Ising model on the stuffed honeycomb lattice, with J₁, J₁′ and J₃

The infinite stuffed honeycomb lattice consists of the integer points (x, y), of type A where x − y is divisible by 3 and B elsewhere, with metric R² = x² + xy + y². Each site has a spin σ = ±1, and H = Σ J σᵢσⱼ, counting each pair once, with couplings labelled by symmetry class.

class | R² | example | pairs per site
1 | 1 | (0,0) to (1,0), A–B | 2
1′ | 1 | (1,0) to (0,1), B–B | 1
3 | 4 | (0,0) to (2,0), A–B | 2

Bound the ground-state energy per site, E₀, for (J₁, J₁′, J₃) = (−8, 2, 1), (−3, 2, 1) and (2, 1, −1).

With spatial averages C = ⟨σᵢσⱼ⟩, the energy per site is E = 2J₁C₁ + J₁′C₁′ + 2J₃C₃. An inequality that holds in every state of a small cluster can be averaged over all the cluster's symmetry images. That makes it a linear constraint on these moments in any configuration, periodic or not. Below, a, b, c, … are the values on a cluster's sites, in order, and brackets give the classes of their pairs. Each step adds a constraint that the last optimum violates, and minimizes E again. The steps were picked from a wider search, with the final certificate known.

For (−8, 2, 1), E = −16C₁ + 2C₁′ + 2C₃. Term by term, E ≥ −20 at the moments (C₁, C₁′, C₃) = (1, −1, −1).
On the equilateral triangle a (0,0), b (1,0), c (0,1) [ab, ac in class 1; bc in 1′], ⟨(b+c−a)²⟩ = 3 − 4C₁ + 2C₁′ ≥ 1, as the sum is odd, so L₁ = 1 − 2C₁ + C₁′ ≥ 0. It was −2 at the last optimum; now linear programming gives E ≥ −16 at (1, 1, −1).
On the straight row a (0,0), b (1,0), c (2,0) [ab in 1; bc in 1′; ac in 3], (a−b+c)² ≥ 1 gives L₂ = 1 − C₁ − C₁′ + C₃ ≥ 0. It was −2; now E ≥ −12 at (1, 1, 1).
The certificate is E + 12 = 4L₁ + 2L₂ + 6(1 − C₁), in which no term is negative. From above, a search of periodic cells suggests σ = +1 everywhere. Per cell 0 of 6, 0 of 3 and 0 of 6 pairs are antiparallel, which matches the optimum, so E₀ = −12.
Relative to the ordering energy (a uniformly random configuration’s energy minus this one’s), 12, the gap went 67%, 33%, 0, and dropping one constraint reopens it to 67% (L₁) or 33% (L₂). For general couplings the multipliers are J₁′ + 2J₃ on L₁, 2J₃ on L₂ and −2J₁ − 2J₁′ − 6J₃ on (1 − C₁). Varying J₃ alone, the proof holds for 0 ≤ J₃ ≤ 2. Above 2 the structure is beaten by σ = −1 only where x − y ≡ 0, 1, 5 mod 6 (6-site cell), with moments (1/3, −1/3, −1).

For (−3, 2, 1), E = −6C₁ + 2C₁′ + 2C₃. With L₁ and L₂, E ≥ −14/3 at (1/3, −1/3, −1).
The certificate is E + 14/3 = (8/3)L₁ + (2/3)L₂ + (4/3)(1 + C₃). Take σ = −1 only where x − y ≡ 0, 1, 5 mod 6 (6-site cell). Per cell 4 of 12, 4 of 6 and 12 of 12 pairs are antiparallel, which matches the optimum, so E₀ = −14/3.
Relative to the ordering energy, 14/3, dropping one constraint reopens the gap to 114% (L₁) or 29% (L₂). As C₁′ = −1/3 + (1/3)L₁ − (2/3)L₂ + (2/3)(1 + C₃), any configuration within ε of E₀ has −1/3 − ε ≤ C₁′ ≤ −1/3 + (1/2)ε.

For (2, 1, −1), E = 4C₁ + C₁′ − 2C₃. With L₁ and L₂, E ≥ −7 at (−1, −1, 1).
On the sites of L₁, (a+b+c)² ≥ 1 gives L₃ = 1 + 2C₁ + C₁′ ≥ 0. It was −2; now E ≥ −5 at (−1, 1, 1).
On the sites of L₂, (a+b−c)² ≥ 1 gives L₄ = 1 + C₁ − C₁′ − C₃ ≥ 0. It was −2; now E ≥ −11/3 at (−1/3, −1/3, 1).
The certificate is E + 11/3 = (5/3)L₃ + (2/3)L₄ + (4/3)(1 − C₃). Take σ = −1 only where x + y ≡ 0 mod 2 (6-site cell). Per cell 8 of 12, 4 of 6 and 0 of 12 pairs are antiparallel, which matches the optimum, so E₀ = −11/3.
Relative to the ordering energy, 11/3, the gap went 91%, 36%, 0, and dropping one constraint reopens it to 91% (L₃) or 36% (L₄). The simpler choice of σ = −1 on type A and σ = +1 on type B has moments (−1, 1, −1), so the certificate's nonzero term is 1 − C₃ = 2, and it lies (4/3)·2 = 8/3 above the lower bound.

The searches whose results were kept took under 0.01 s, with candidate clusters and inequalities already listed.